Density-matrix bounds for singlet stannylene (SnH₂) as the Sn–H1 bond stretches, (6e, 6o)

The model geometry, chosen for the singlet, is C2v, with these bond lengths in Å: each Sn–H 1.78. Angle: H1–Sn–H2 90°. From there Sn–H1 is set to r = 1.5, 1.78, 2.1, 2.6, 3, 3.6 and 4.5 Å, the pieces moving rigidly. At each point H is the Coulomb Hamiltonian of 6 electrons in the 6 natural orbitals of a ¹A′ CASSCF/def2-SVP (core potential on Sn) solution, with 9 inner orbitals (6 a′, 3 a″) kept full. This finite model is defined by its integrals in double precision, and its lower bounds say nothing about the continuum.

Orbitals at 1.78 Å (Cs labels; main atomic weights):
1 (a′): σ(Sn–H); H 1s 46%, Sn 5s 39%
2 (a′): σ(Sn–H); H 1s 60%, Sn 5p 39%
3 (a′): on Sn; Sn 5s 46%, Sn 5p 45%
4 (a″): Sn 5pπ
5 (a′): σ*(Sn–H); Sn 5p 57%, H 1s 40%
6 (a′): σ*(Sn–H); H 1s 45%, Sn 5p 38%

E(r) is H's lowest singlet eigenvalue, in millihartree (mEh) from −214.466 hartree. The correlation energy will mean its depth below the restricted Hartree–Fock solution of H that is reached from Φ, the closed-shell determinant of these orbitals with most weight in that state. How do the lower bounds hold up along this path, and do MP2 or coupled cluster fall below them?

Energy bounds are rounded outwards (lower ones down, upper ones up), and MP2, CCSD and CCSD(T) energies towards E. The bounds' gaps, and the percentages that follow, come from the printed numbers.

⟨H⟩ is linear in the one- and two-electron density matrices (the moments), so its minimum under conditions that every state obeys is a lower bound, here certified in interval arithmetic. The minimizing moments are called the optimum. With annihilators a, occupations n = a†a and their total N, ⟨B†B⟩ ≥ 0 for any linear combination B of monomials aa (D), a†a† (Q) or a†a (G). For aaa (T1) or a†aa (T2), the three-electron terms cancel in ⟨B†B + BB†⟩ ≥ 0. The moments are spin-invariant, and obey the sum rules ⟨X(N − 6)⟩ = ⟨XS_z⟩ = 0 for X = 1 or a†a.

Full CI gives the trial state Ψ (¹A′), which is numerically exact, so the gaps below are the lower bounds' own slack.
r | natural occupations | weight of Φ | correlation energy | E ≤
1.5 Å | 1.98 1.97 1.93 0.06 0.03 0.02 | 0.94 | 46.1 | −23.535
1.78 Å | 1.98 1.96 1.93 0.06 0.04 0.03 | 0.94 | 49.5 | −49.947
2.1 Å | 1.98 1.95 1.92 0.06 0.06 0.03 | 0.93 | 55.5 | −39.090
2.6 Å | 1.97 1.94 1.84 0.15 0.05 0.03 | 0.88 | 69.9 | −5.313
3 Å | 1.97 1.94 1.71 0.28 0.05 0.03 | 0.82 | 87.1 | 16.642
3.6 Å | 1.97 1.94 1.45 0.55 0.05 0.04 | 0.69 | 121 | 34.167
4.5 Å | 1.97 1.94 1.16 0.84 0.05 0.04 | 0.56 | 168 | 40.705

Lower bounds, with each gap as a share of the correlation energy:
r | DQ | DQG | DQG+T1 | DQG+T1+T2
1.5 Å | −50.8 (59%) | −26.22 (5.8%) | −24.010 (1.0%) | −23.546 (0.024%)
1.78 Å | −78.0 (57%) | −52.56 (5.3%) | −50.408 (0.93%) | −49.960 (0.026%)
2.1 Å | −68.7 (53%) | −41.89 (5.0%) | −39.604 (0.93%) | −39.106 (0.029%)
2.6 Å | −36.3 (44%) | −8.78 (5.0%) | −6.014 (1.0%) | −5.335 (0.031%)
3 Å | −14.5 (36%) | 12.61 (4.6%) | 15.779 (0.99%) | 16.615 (0.031%)
3.6 Å | 1.9 (27%) | 29.75 (3.7%) | 33.184 (0.81%) | 34.137 (0.025%)
4.5 Å | 8.9 (19%) | 36.38 (2.6%) | 39.788 (0.55%) | 40.670 (0.021%)
mean seconds | 0.08 | 0.1 | 0.2 | 1.1

Next is the DQG optimum, uncertified. An eigenvalue is the least value of a condition's mean square over B with coefficients of norm 1 (– if above −10⁻⁵).
r | DQG gap | largest difference from Ψ's occupations | T1 eigenvalue | T2 eigenvalue | gap closed by T1
1.5 Å | 2.685 | 0.0075 | −0.0047 | −0.0061 | 82%
1.78 Å | 2.613 | 0.0074 | −0.0053 | −0.0073 | 82%
2.1 Å | 2.80 | 0.0076 | −0.0066 | −0.0088 | 82%
2.6 Å | 3.467 | 0.0085 | −0.0088 | −0.013 | 80%
3 Å | 4.032 | 0.0087 | −0.011 | −0.016 | 79%
3.6 Å | 4.417 | 0.0093 | −0.014 | −0.020 | 78%
4.5 Å | 4.325 | 0.0081 | −0.013 | −0.021 | 79%

At 1.78 Å, Ψ has the leading weights |222000⟩ 0.938, |220200⟩ 0.027, |112011⟩ 0.0089 (digits are occupations of that point's natural orbitals, in order). The DQG optimum violates T2, for example on orbitals 1 [σ(Sn–H)] and 5, 6 [σ*(Sn–H)]. Take B₁ = a†₆↓a₅↑a₁↓ and B₂ = a†₅↓a₆↑a₁↓ (braces are anticommutators).
rounded mean of | Ψ | DQG
{B₁†, B₁} = n₁↓n₅↑(1−n₆↓) + (1−n₁↓)(1−n₅↑)n₆↓ = n₆↓ + n₁↓n₅↑ − n₁↓n₆↓ − n₅↑n₆↓ | 0.0115 | 0.0145
{B₂†, B₂} = n₁↓(1−n₅↓)n₆↑ + (1−n₁↓)n₅↓(1−n₆↑) | 0.0065 | 0.0017
{B₁†, B₂} = −[n₁↓ + (1−n₁↓)]a†₅↑a†₅↓a₆↓a₆↑ = −a†₅↑a†₅↓a₆↓a₆↑ | −0.0084 | −0.0080
In the last column the cross term's size exceeds the Cauchy–Schwarz limit √(0.0145×0.0017) = 0.0050. For B = B₁ + 2B₂, ⟨B†B + BB†⟩ = 0.0145 + 4×0.0017 − 4×0.0080 = −0.0107, against 0.0039 in Ψ. Alone, this 2×2 block gives E ≥ −52.28, closing 11% of the gap.

That optimum also violates T1, for example on orbitals 1 [σ(Sn–H)], 3 [on Sn], 4 [Sn 5pπ] and 5 [σ*(Sn–H)]. Take B₁ = a₅↑a₄↑a₁↓ and B₂ = a₅↑a₄↑a₃↓.
rounded mean of | Ψ | DQG
{B₁†, B₁} = n₁↓n₄↑n₅↑ + (1−n₁↓)(1−n₄↑)(1−n₅↑) = 1 − n₁↓ − n₄↑ − n₅↑ + n₁↓n₄↑ + n₁↓n₅↑ + n₄↑n₅↑ | 0.0055 | 0.0091
{B₂†, B₂} = n₃↓n₄↑n₅↑ + (1−n₃↓)(1−n₄↑)(1−n₅↑) | 0.0025 | 0.0012
{B₁†, B₂} = [n₄↑n₅↑ − (1−n₄↑)(1−n₅↑)]a†₁↓a₃↓ = −(1 − n₄↑ − n₅↑)a†₁↓a₃↓ | 0.0036 | 0.0058
In the last column the cross term's size exceeds the Cauchy–Schwarz limit √(0.0091×0.0012) = 0.0033. For B = B₁ − 2B₂, ⟨B†B + BB†⟩ = 0.0091 + 4×0.0012 − 4×0.0058 = −0.0093, against 0.0011 in Ψ. Alone, this 2×2 block gives E ≥ −52.43, closing 5.0% of the gap.

At 3.6 Å, where the DQG gap is largest in mEh, Ψ has the leading weights |222000⟩ 0.694, |220200⟩ 0.264, |202020⟩ 0.013. The DQG optimum violates T1, for example on orbitals 1 [σ(Sn–H2)], 2 [on Sn], 3 [σ(Sn–H1)] and 6 [σ*(Sn–H2)]. Take B₁ = a₆↓a₃↑a₁↑ and B₂ = a₆↓a₃↑a₂↑.
rounded mean of | Ψ | DQG
{B₁†, B₁} = n₁↑n₃↑n₆↓ + (1−n₁↑)(1−n₃↑)(1−n₆↓) = 1 − n₁↑ − n₃↑ − n₆↓ + n₁↑n₃↑ + n₁↑n₆↓ + n₃↑n₆↓ | 0.007 | 0.004
{B₂†, B₂} = n₂↑n₃↑n₆↓ + (1−n₂↑)(1−n₃↑)(1−n₆↓) | 0.013 | 0.004
{B₁†, B₂} = [n₃↑n₆↓ − (1−n₃↑)(1−n₆↓)]a†₁↑a₂↑ = −(1 − n₃↑ − n₆↓)a†₁↑a₂↑ | −0.008 | −0.010
In the last column the cross term's size exceeds the Cauchy–Schwarz limit √(0.004×0.004) = 0.004. For B = B₁ + B₂, ⟨B†B + BB†⟩ = 0.004 + 0.004 − 2×0.010 = −0.012, against 0.004 in Ψ. Alone, this 2×2 block gives E ≥ 29.83, closing 1.8% of the gap.

That optimum also violates T2, for example on orbitals 1 [σ(Sn–H2)], 2 [on Sn], 4 [σ*(Sn–H1)] and 6 [σ*(Sn–H2)]. Take B₁ = a†₄↓a₆↑a₁↑ and B₂ = a†₄↓a₆↑a₂↑.
rounded mean of | Ψ | DQG
{B₁†, B₁} = n₁↑(1−n₄↓)n₆↑ + (1−n₁↑)n₄↓(1−n₆↑) = n₄↓ − n₁↑n₄↓ + n₁↑n₆↑ − n₄↓n₆↑ | 0.007 | 0.005
{B₂†, B₂} = n₂↑(1−n₄↓)n₆↑ + (1−n₂↑)n₄↓(1−n₆↑) | 0.012 | 0.002
{B₁†, B₂} = [(1−n₄↓)n₆↑ − n₄↓(1−n₆↑)]a†₁↑a₂↑ = −(n₄↓ − n₆↑)a†₁↑a₂↑ | −0.008 | −0.010
In the last column the cross term's size exceeds the Cauchy–Schwarz limit √(0.005×0.002) = 0.003. For B = B₁ + B₂, ⟨B†B + BB†⟩ = 0.005 + 0.002 − 2×0.010 = −0.013, against 0.003 in Ψ. Alone, this 2×2 block gives E ≥ 29.83, closing 1.8% of the gap.

At 4.5 Å, Ψ has the leading weights |222000⟩ 0.558, |220200⟩ 0.400, |202020⟩ 0.010. The DQG optimum violates T1, for example on orbitals 1 [σ(Sn–H2)], 2 [on Sn], 3 [σ(Sn–H1)] and 6 [σ*(Sn–H2)]. Take B₁ = a₆↑a₃↑a₂↓ and B₂ = a₆↑a₃↑a₁↓.
rounded mean of | Ψ | DQG
{B₁†, B₁} = n₂↓n₃↑n₆↑ + (1−n₂↓)(1−n₃↑)(1−n₆↑) = 1 − n₂↓ − n₃↑ − n₆↑ + n₂↓n₃↑ + n₂↓n₆↑ + n₃↑n₆↑ | 0.0137 | 0.0059
{B₂†, B₂} = n₁↓n₃↑n₆↑ + (1−n₁↓)(1−n₃↑)(1−n₆↑) | 0.0062 | 0.0058
{B₁†, B₂} = [n₃↑n₆↑ − (1−n₃↑)(1−n₆↑)]a†₂↓a₁↓ = −(1 − n₃↑ − n₆↑)a†₂↓a₁↓ | −0.0080 | −0.0096
In the last column the cross term's size exceeds the Cauchy–Schwarz limit √(0.0059×0.0058) = 0.0058. For B = B₁ + B₂, ⟨B†B + BB†⟩ = 0.0059 + 0.0058 − 2×0.0096 = −0.0075, against 0.0039 in Ψ. Alone, this 2×2 block gives E ≥ 36.40, closing 0.5% of the gap.

MP2, CCSD (iterated from the CISD amplitudes) and CCSD(T) are floating-point values for the same H, on the restricted Hartree–Fock solution that Φ relaxes to. A value below a lower bound is marked with the first rung that shows it. A ? means that the printed bounds do not decide. Unmarked values lie above E.
r | HOMO–LUMO gap (hartree) | MP2 | CCSD | CCSD(T)
1.5 Å | 0.42 | −5.5 | −23.456 | −23.494
1.78 Å | 0.42 | −30.3 | −49.850 | −49.895
2.1 Å | 0.42 | −16.4 | −38.972 | −39.027
2.6 Å | 0.38 | 25.3 | −5.184 | −5.248
3 Å | 0.33 | 56.6 | 16.744 | 16.679
3.6 Å | 0.23 | 90.4 | 34.199 | 34.130 < DQG+T1+T2
4.5 Å | 0.15 | 103.7 | 40.695 ? | 40.598 < DQG+T1+T2
CCSD(T) is below this H's exact energy at 3.6 Å and 4.5 Å, at 4.5 Å by at least 40.670 − 40.598 = 0.072 mEh (0.043% of the correlation energy).

One point's lower bound and another's upper bound enclose E(4.5 Å) − E(1.78 Å), which the trial energies put at 90.652.
conditions | at least | at most | width over that
DQG | 36.38 − (−49.947) = 86.327 | 40.705 − (−52.56) = 93.265 | 7.7%
DQG+T1 | 39.788 − (−49.947) = 89.735 | 40.705 − (−50.408) = 91.113 | 1.5%
DQG+T1+T2 | 40.670 − (−49.947) = 90.617 | 40.705 − (−49.960) = 90.665 | 0.053%
DQG proves that 1.78 Å is the lowest of these points in this orbital space, whereas DQ cannot rule out 1.5 Å or 2.1 Å.